The order of the low levels of LiHeH⁴⁺ (line with spacings R and 3R/2, R = 1.25 bohr)

Two electrons move in the continuum around fixed nuclei: He, H and Li lie on a line in that order, with spacings R and 3R/2, where R = 1.25. In atomic units Ĥ = h₁ + h₂ + 1/r₁₂, with h = −∇²/2 − 2/r_He − 1/r_H − 3/r_Li. Energies omit the nuclear repulsion, 2/1.25 + 3/1.875 + 6/3.125 = 5.12. The point group is C∞v, of whose rotations about the z axis only multiples of 45° are used to sort the states. Levels are numbered 1¹Σ⁺, 2¹Σ⁺, … in each sector. How much of their order can be proved?

Bounds are rounded outwards (lower ones down, upper ones up). Gaps come from the printed numbers.

The states of h below −0.85 are counted by the eigenvalues above 1 of its Birman–Schwinger kernel. Expanding that in 1950 Sturmians, with a bound on the rest, shows that eigenvalue number 29 is at most 0.98, so there are only 28: 10×σ + 5×π + 3×δ + φ. Gaussian orbitals |i⟩ approximate those, and 2×π + 3×σ more allow for correlation. Bounds on their residuals prove h ≥ Σ eᵢ|i⟩⟨i| − 0.85(1 − P), where P projects on all 35. These are the main ones used below, with their radius about the centre of charge, their mean inverse distance from each kind of centre (which shows where they sit) and their e:

orbital | √⟨r²⟩ | ⟨1/r_He⟩ | ⟨1/r_H⟩ | ⟨1/r_Li⟩ | e
1σ | 1.45 | 0.32 | 0.54 | 2.99 | −5.691
2σ | 1.68 | 1.78 | 1.06 | 0.38 | −3.901
3σ | 1.44 | 0.95 | 1.11 | 0.68 | −2.888
1π | 1.85 | 0.41 | 0.59 | 0.70 | −2.297
4σ | 2.6 | 0.28 | 0.40 | 0.78 | −1.983
2π | 2.2 | 0.58 | 0.57 | 0.51 | −1.864
5σ | 2.4 | 0.57 | 0.76 | 0.58 | −1.779

Without repulsion a configuration has its bare energy, the sum of its e. A state with an electron outside P is only known to lie above −5.691 − 0.85 = −6.541, a ceiling on every bound from these orbitals. Bazley's projection restores part of the repulsion: by Cauchy–Schwarz, 1/r₁₂ is at least the operator that is (Q r₁₂ Q)⁻¹ on a set Q of configurations and 0 elsewhere, so that replacement lowers every level. Here Q holds all 1225 products, and the true Ĥ in the same space gives upper bounds (32 s). Each gap is relative to the level's distance below the one-electron ion at −5.681.

level | leading configuration (uncertified) | its bare energy | lower | upper | gap
1¹Σ⁺ | (1σ)² 94% | −5.691 − 5.691 = −11.382 | −9.824 | −9.650 | 4.4%
1³Σ⁺ | 1σ 2σ 99% | −5.691 − 3.901 = −9.592 | −9.225 | −9.211 | 0.40%
2¹Σ⁺ | 1σ 2σ 96% | −5.691 − 3.901 = −9.592 | −9.217 | −9.197 | 0.57%
2³Σ⁺ | 1σ 3σ 97% | −5.691 − 2.888 = −8.579 | −8.033 | −8.010 | 0.99%
3¹Σ⁺ | 1σ 3σ 93% | −5.691 − 2.888 = −8.579 | −7.974 | −7.931 | 1.9%
1³Π | 1σ 1π 82% | −5.691 − 2.297 = −7.988 | −7.447 | −7.428 | 1.1%
1¹Π | 1σ 1π 75% | −5.691 − 2.297 = −7.988 | −7.431 | −7.407 | 1.4%
3³Σ⁺ | 1σ 4σ 60% | −5.691 − 1.983 = −7.674 | −7.157 | −7.137 | 1.4%
4¹Σ⁺ | 1σ 5σ 38% | −5.691 − 1.779 = −7.470 | −7.134 | −7.107 | 1.9%
2³Π | 1σ 2π 77% | −5.691 − 1.864 = −7.555 | −7.081 | −7.053 | 2.0%
2¹Π | 1σ 2π 68% | −5.691 − 1.864 = −7.555 | −7.048 | −7.006 | 3.2%
4³Σ⁺ | 1σ 5σ 36% | −5.691 − 1.779 = −7.470 | −7.015 | −6.991 | 1.8%
5¹Σ⁺ | 1σ 4σ 49% | −5.691 − 1.983 = −7.674 | −6.978 | −6.935 | 3.4%

The same calculation puts every other level at −6.879 or above, so exactly 5·1 + 2·2 + 4·3 + 2·6 = 33 states lie lower, counting each level's spin and spatial degeneracy. The proved order is 1¹Σ⁺ < {1³Σ⁺, 2¹Σ⁺} < 2³Σ⁺ < 3¹Σ⁺ < {1³Π, 1¹Π} < 3³Σ⁺ < 4¹Σ⁺ < 2³Π < {2¹Π, 4³Σ⁺} < 5¹Σ⁺, with overlapping enclosures in braces.

Separate Temple–Lehmann bounds with correlated Gaussians narrow 1¹Σ⁺ to [−9.6637257, −9.6636778], 1³Σ⁺ to [−9.2115315, −9.2114932], 2¹Σ⁺ to [−9.19867, −9.19852] and 1³Π to [−7.43136, −7.43020]. That sharpens the order to 1¹Σ⁺ < 1³Σ⁺ < 2¹Σ⁺ < 2³Σ⁺ < 3¹Σ⁺ < {1³Π, 1¹Π} < 3³Σ⁺ < 4¹Σ⁺ < 2³Π < {2¹Π, 4³Σ⁺} < 5¹Σ⁺.

Where one configuration makes up at least half of both a triplet and a singlet of the same symmetry, the best of these enclosures test Hund's rule. The means are those of the pure configuration in each spin:

configuration | levels | ⟨r₁₂⟩ | ⟨1/r₁₂⟩ | singlet − triplet | lower level
1σ 2σ | 1³Σ⁺, 2¹Σ⁺ | 2.85, 2.84 | 0.378, 0.388 | [0.0128232, 0.0130115] | triplet
1σ 3σ | 2³Σ⁺, 3¹Σ⁺ | 2.12, 2.06 | 0.580, 0.679 | [0.036, 0.102] | triplet
1σ 1π | 1³Π, 1¹Π | 1.90, 1.82 | 0.640, 0.726 | [−0.00080, 0.02436] | undecided
1σ 2π | 2³Π, 2¹Π | 2.69, 2.65 | 0.472, 0.519 | [0.005, 0.075] | triplet